Lower bounds from smaller clusters, for charges (−1, −1, −1, +2, +2) of masses (3, 3, 1.5, 1, 1) in a plane

Five point charges move in a continuous plane, with H = Σ pᵢ²/2mᵢ + Σᵢ<ⱼ qᵢqⱼ/rᵢⱼ and ħ = 1. Particles 1 to 5 have charges −1, −1, −1, +2, +2 and masses 3, 3, 1.5, 1, 1. E is the bottom of the spectrum, at zero total momentum, with identical particles symmetric in space. Labels such as 14 name groups of particles. Bound E by splitting H.

Bounds are rounded outwards (lower ones down, upper ones up), with each ν in the sums over pairs rounded down. Gaps, and percentages of them, come from the printed numbers.

If H is split into pieces, E is at least the sum of their ground energies. An attraction −g/r with kinetic energy νk²/2, where the momentum k is conjugate to the separation, has the ground energy −2g²/ν. An isolated pair has ν = 1/mᵢ + 1/mⱼ:
attracting pairs | g | ν | energy alone
14, 15, 24, 25 | 2 | 4/3 | −6
34, 35 | 2 | 5/3 | −4.8

Drop the repulsions (12, 13, 23, 45) and divide each particle's kinetic energy equally among its attractions. Rounded down, the pairs get ν₁₄ = ν₁₅ = ν₂₄ = ν₂₅ = 0.5; ν₃₄ = ν₃₅ = 2/3, so E ≥ −2[4 × 4/0.5 + 2 × 4/(2/3)] = −88.000. Better, particle 1 gives 0.5 to 14 and 0.5 to 15; 2 gives 0.5 to 24 and 0.5 to 25; 3 gives 0.5 to 34 and 0.5 to 35; 4 gives 0.39 to 14, 0.39 to 24 and 0.22 to 34; 5 gives 0.39 to 15, 0.39 to 25 and 0.22 to 35. Then ν₁₄ = ν₁₅ = ν₂₄ = ν₂₅ = 0.5566; ν₃₄ = ν₃₅ = 0.5533, and E ≥ −2[4 × 4/0.5566 + 2 × 4/0.5533] ≥ −86.410.

At zero total momentum p₁ can be eliminated, and any combination Σcₙpₙ with cⱼ − cᵢ = 1 (and c₁ = 0) is conjugate to the separation of i and j. A semidefinite program picks
k₁₄ = 0.45p₂ + 0.46p₃ + p₄ + 0.32p₅, ν₁₄ = 0.814
k₁₅ = 0.45p₂ + 0.46p₃ + 0.32p₄ + p₅, ν₁₅ = 0.814
k₂₄ = −0.45p₂ + 0.01p₃ + 0.55p₄ − 0.13p₅, ν₂₄ = 0.814
k₂₅ = −0.45p₂ + 0.01p₃ − 0.13p₄ + 0.55p₅, ν₂₅ = 0.814
k₃₄ = −0.59p₃ + 0.41p₄ − 0.1p₅, ν₃₄ = 0.933
k₃₅ = −0.59p₃ − 0.1p₄ + 0.41p₅, ν₃₅ = 0.933
To three decimals, Σνk² is 0.659p₂² + 0.994p₃² + 1.324p₄² + 1.324p₅² + 0.659p₂·p₃ + 0.659p₂·p₄ + 0.659p₂·p₅ + 0.654p₃·p₄ + 0.654p₃·p₅ + 0.656p₄·p₅, and twice the kinetic energy is 0.667p₂² + p₃² + 1.333p₄² + 1.333p₅² + 0.667p₂·p₃ + 0.667p₂·p₄ + 0.667p₂·p₅ + 0.667p₃·p₄ + 0.667p₃·p₅ + 0.667p₄·p₅. Unrounded, the latter minus the former is positive semidefinite. So E ≥ −2[4 × 4/0.814 + 2 × 4/0.933] ≥ −56.462.

A triple can also keep part of a repulsion. Each takes a positive part of the kinetic form, which fixes its three ν (rounded here, with their shares of the isolated values; the rest of each is spent in triples that lack that pair). Its energy is at least inf (hφ)/φ for its Hamiltonian h and any φ > 0 (Barta). Here log φ is a polynomial of 255 terms in compactified distances, and Bernstein expansions verify the infimum. With optimized shares:
145 (and likewise 245): potential −1.1/r₁₄ − 1.1/r₁₅ + 1.44/r₄₅, with ν₁₄ = 0.5341 (40%), ν₁₅ = 0.5341 (40%), ν₄₅ = 0.1607 (8.0%). Its pair 14 alone would have −4.531, and the triple is above −4.6171.
345: potential −0.96/r₃₄ − 0.96/r₃₅ + 1.12/r₄₅, with ν₃₄ = 0.6159 (37%), ν₃₅ = 0.6159 (37%), ν₄₅ = 0.0798 (4.0%). Its pair 34 alone would have −2.993, and the triple is above −3.3777.
124 (and likewise 125): potential −0.52/r₁₄ − 0.52/r₂₄ + 0.5/r₁₂, with ν₁₄ = 0.3251 (24%), ν₂₄ = 0.3251 (24%), ν₁₂ = 0.0236 (3.5%). Its pair 14 alone would have −1.663, and the triple is above −2.1736.
134 (and likewise 135, 234, 235): potential −0.38/r₁₄ − 0.52/r₃₄ + 0.5/r₁₃, with ν₁₄ = 0.2217 (17%), ν₃₄ = 0.3410 (20%), ν₁₃ = 0.0406 (4.1%). Its pair 34 alone would have −1.586, and the triple is above −1.7038.
So E ≥ −2 × 4.6171 − 3.3777 − 2 × 2.1736 − 4 × 1.7038 ≥ −23.775.

From above, 300 correlated Gaussians give E ≤ −16.902, in ball arithmetic. Relative to that energy:
pieces | E ≥ | gap | seconds
pairs, equal shares | −88.000 | 421% | –
pairs, tuned shares | −86.410 | 411% | –
pairs, mixed momenta | −56.462 | 234% | 0.03
triples | −23.775 | 41% | 180
Thus −23.775 ≤ E ≤ −16.902, from the row for triples. Triples close 83% of the gap that pairs leave.

The rest is uncertified. The triples' own trial energies add up to −23.499, so up to about 4.0% of their gap comes from bounding them, and the rest from the splitting. With the repulsions dropped, the best triples would give about −53.4. In the Gaussian state the repulsion is 3.34 (12), 5.92 (13, 23) and 9.68 (45), or 48% of the pairs' gap of 39.560. Each triple's mean in that state exceeds its bound. The last column is the loss, relative to |E|, of the best splitting without that triple and its copies.
triple | mean | excess, over all copies | loss without it
145 (×2) | −3.6151 | 2.0040 | 41%
345 | −2.5651 | 0.8126 | 8.1%
124 (×2) | −1.4751 | 1.3970 | 18%
134 (×4) | −1.0393 | 2.6580 | 32%

The relaxations' optimal ⟨1/r⟩, beside the Gaussian state's:
pairs | coupling | pairs' optimum | triples' optimum | Gaussians
12 | +1 | dropped | 2.6 | 3.34
13, 23 | +1 | dropped | 2.2 | 2.96
14, 15, 24, 25 | −2 | 9.83 | 5.4 | 4.64
34, 35 | −2 | 8.57 | 4.6 | 3.91
45 | +4 | dropped | 1.9 | 2.42